A local average in the hard-core lattice gas on the king's-move lattice

The infinite king's-move lattice has a site at each integer (x,y). Bonds join sites that differ by (1,0), (0,1), (1,−1) or (1,1). Each site holds n = 0 or 1 particles. The Boltzmann weight has a factor (1 − nᵢnⱼ) for each bond and (1/2)^nᵢ for each site. Bound ⟨nᵢ⟩ on site (0,0), averaged over the lattice's symmetries, in any periodic Gibbs state.

Bounds are rounded outwards (lower ones down, upper ones up), and the gaps between them come from the printed numbers.

Averaging over lattice symmetries keeps a state Gibbs. In a Gibbs state any finite set of free sites has Boltzmann probabilities given its boundary (the Dobrushin–Lanford–Ruelle equations), but the boundary's distribution is unknown. So any quantity's average lies between its least and greatest conditional mean, and terms that average to zero by symmetry may be added to it first. The tables give these conditional means, with one boundary state for each distinct row of means, and in each ⟨X⟩ is the wanted average. Boundary states that break an exclusion, or leave the free sites no allowed state, cannot occur and are left out.

Let site 0 = (0,0) be free, with the boundary 1 = (1,0), 2 = (−1,0), 3 = (0,1), 4 = (0,−1), 5 = (1,−1), 6 = (−1,1), 7 = (1,1), 8 = (−1,−1). Take X = n₀, Y = (n₁ + n₂ + n₃ + n₄ + n₅ + n₆ + n₇ + n₈)/8 and V = (n₁ + n₂ + n₃ + n₄)/4. By symmetry ⟨X⟩ = ⟨Y⟩ and ⟨X⟩ = ⟨V⟩.
boundary | odds 0:1 | X | Y | V | X − (8/11)(X − Y) | X − (1/3)(X − Y) − (1/6)(X − V)
00000000 | 2:1 | 1/3 | 0 | 0 | 1/11 | 1/6
00000001 | 1:0 | 0 | 1/8 | 0 | 1/11 | 0.042
00000011 | 1:0 | 0 | 1/4 | 0 | 0.182 | 0.083
00000111 | 1:0 | 0 | 3/8 | 0 | 0.273 | 0.125
00001111 | 1:0 | 0 | 1/2 | 0 | 0.364 | 1/6
00010000 | 1:0 | 0 | 1/8 | 1/4 | 1/11 | 0.083
00010010 | 1:0 | 0 | 1/4 | 1/4 | 0.182 | 0.125
00010110 | 1:0 | 0 | 3/8 | 1/4 | 0.273 | 1/6
00110000 | 1:0 | 0 | 1/4 | 1/2 | 0.182 | 1/6
X − (8/11)(X − Y) is least at 00000000, 00000001 and 00010000, so ⟨X⟩ ≥ 1/11. X − (1/3)(X − Y) − (1/6)(X − V) is greatest at 00000000, 00001111 and two other rows, so ⟨X⟩ ≤ 1/6.

Using every such identity gives a linear program for the boundary states' probabilities. Each row below adds one set of free sites, which replaces any that it contains. Gaps are relative to |⟨nᵢ⟩|, which is 0.115 at the last row's midpoint.
region added | unknowns | ⟨nᵢ⟩ ≥ | ⟨nᵢ⟩ ≤ | gap | time
each single site | 10 | 0.090 | 0.167 | 67% | <0.01 s
(0,0), (0,1) | 28 | 0.090 | 0.126 | 31% | 0.01 s
(1,−1), (0,0) | 71 | 0.090 | 0.122 | 28% | 0.04 s
(0,0), (0,1), (0,2) | 116 | 0.107 | 0.122 | 13% | 0.06 s
(0,0), (1,0), (0,1) | 164 | 0.107 | 0.120 | 11% | 0.1 s
(0,0), (1,0), (0,1), (1,1) | 106 | 0.107 | 0.120 | 11% | 0.05 s
(0,0), (1,0), (0,1), (0,2), (1,2) | 423 | 0.1104 | 0.1198 | 8.2% | 0.5 s
(0,0), (1,0), (0,1), (1,1), (0,2), (1,2) | 153 | 0.1104 | 0.1198 | 8.2% | 0.07 s
(1,−1), (2,−1), (0,0), (1,0), (2,0), (0,1), (1,1) | 402 | 0.1105 | 0.1198 | 8.1% | 0.6 s

In row 8, the range is [0.0000, 0.2501] from one region and its own symmetries alone, [0.0967, 0.1251] with identities between single sites and [0.1087, 0.1198] with those between pairs. Using translations as the only lattice symmetry gives [0.1012, 0.1198]. With the weight (1/2)^(nᵢ) changed to w^(nᵢ), row 8 gives [0.0791, 0.0814] at w = 1/5, [0.0971, 0.1024] at w = 1/3, [0.1189, 0.1325] at w = 2/3 and [0.1239, 0.1405] at w = 4/5.